Levels of the one-dimensional well e^(−x²) − e^(−4x²), from integrals of the potential

On the whole line, H = −d²/dx² − g v(x), with v = e^(−x²) − e^(−4x²). Write its levels as −κ², with κ₁ > κ₂ > …. Bound κ₁ for g = 0.4, 1.2, 3.3, 6, 12 and 30, using only integrals of v and its derivatives. Relative errors are in brackets.

Bounds are rounded outwards (lower ones down, upper ones up). Percentages come from the printed numbers.

The Faddeev–Zakharov trace identities say that Σκ = I₁ + m₀, Σκ³ = I₃ − 3m₂, Σκ⁵ = I₅ + 5m₄ and Σκ⁷ = I₇ − 7m₆. The I are the Korteweg–de Vries integrals below, and mₙ = −∫₀^∞ kⁿ ln|t(k)| dk/π, where t is the transmission amplitude. Since |t| ≤ 1, the mₙ are moments of a positive measure, and dropping them gives bounds that alternate in direction.

Here v′ = 8x e^(−4x²) − 2x e^(−x²) and v″ = (4x² − 2)e^(−x²) + (8 − 64x²)e^(−4x²). Over the whole line, and enclosed in interval arithmetic,
∫v = √π/2 ≈ 0.88622693
∫v² = (15√2 − 8√5)√π/20 ≈ 0.29464029
∫v³ = (1 − √6/2 + √3/6)√π ≈ 0.11331344
∫v⁴ = 3√π/4 − 4√7 √π/7 − 4√13 √π/13 + 3√10 √π/5 ≈ 0.046275777
∫v′² = (75√2 − 32√5)√π/50 ≈ 1.22341294
∫vv′² = (32 − 9√6 − 4√3)√π/18 ≈ 0.29800750
∫v″² = 13.5√2 √π − 3.072√5 √π ≈ 21.664140

I₁ = (1/4)∫gv ≈ 0.22155673g
I₃ = (3/16)∫g²v² ≈ 0.055245054g²
I₅ = (5/32)∫(g³v³ − g²v′²/2) ≈ 0.017705225g³ − 0.095579136g²
I₇ = (35/256)∫(g⁴v⁴ − 2g³vv′² + g²v″²/5) ≈ 0.0063267664g⁴ − 0.081486426g³ + 0.59237883g²

For g ≤ 3.3 there is exactly one level: I₁ > 0 requires one, a wall at x = 0 removes at most one, and a validated node count finds none on either side of it. So κ₁ lies above I₁ and I₅^(1/5) (if I₅ > 0), and below I₃^(1/3) and I₇^(1/7). Cauchy–Schwarz does better: m₂² ≤ m₀m₄ raises the lower bound, and m₄² ≤ m₂m₆ lowers the upper one. Errors are measured from the middle of the node count's interval.
- g = 0.4: the four integrals are about 0.0886227, 0.00883921, −0.0141595 and 0.0897274. So κ₁ is above 0.088 (42%), and below 0.207 (36%) and 0.709 (367%). Cauchy–Schwarz leaves 0.091 (40%) to 0.191 (26%), and node counting gives 0.1519 < κ₁ < 0.1520.
- g = 1.2: the four integrals are about 0.265868, 0.0795529, −0.107039 and 0.725336. So κ₁ is above 0.265 (29%), and below 0.431 (15%) and 0.956 (156%). Cauchy–Schwarz leaves 0.282 (25%) to 0.400 (7.0%), and node counting gives 0.3737 < κ₁ < 0.3738.
- g = 3.3: the four integrals are about 0.731137, 0.601619, −0.404584 and 4.27293. So κ₁ is above 0.731 (4.9%), and below 0.845 (9.9%) and 1.231 (60%). Cauchy–Schwarz leaves 0.755 (1.8%) to 0.792 (3.1%), and node counting gives 0.7685 < κ₁ < 0.7686.

With any number of levels, κ₁³ ≤ I₃, κ₁⁷ ≤ I₇ and κ₁² ≥ I₅/I₃. If κ₁³ has to exceed I₃/2, then κ₁⁵ + (I₃ − κ₁³)^(5/3) ≥ I₅ is stronger.
- g = 6: the four integrals are about 1.32934, 1.98882, 0.383480 and 11.9241. So κ₁ is below 1.26 (12%) and 1.43 (27%), and above 0.43 (62%). As I₁ exceeds the best upper bound, there are at least two levels. Node counting gives 1.129 < κ₁ < 1.130, and numerically κ ≈ 1.130 and 0.5291, whose cubes make up 80% of I₃.
- g = 12: the four integrals are about 2.65868, 7.95529, 16.8312 and 75.6858. So κ₁ is below 2.00 (16%) and 1.86 (7.9%), and above 1.45 (16%). As I₁ exceeds the best upper bound, there are at least two levels. Node counting gives 1.724 < κ₁ < 1.725, and numerically κ ≈ 1.725 and 1.326, whose cubes make up 94% of I₃.
- g = 30: the four integrals are about 6.64670, 49.7205, 392.020 and 3457.69. So κ₁ is below 3.68 (24%) and 3.21 (8.4%), and above 2.80 (5.5%). As I₁ exceeds twice the best upper bound, there are at least three levels. Node counting gives 2.962 < κ₁ < 2.963, and numerically κ ≈ 2.963, 2.798, 0.9492 and 0.1374, whose cubes make up 98% of I₃.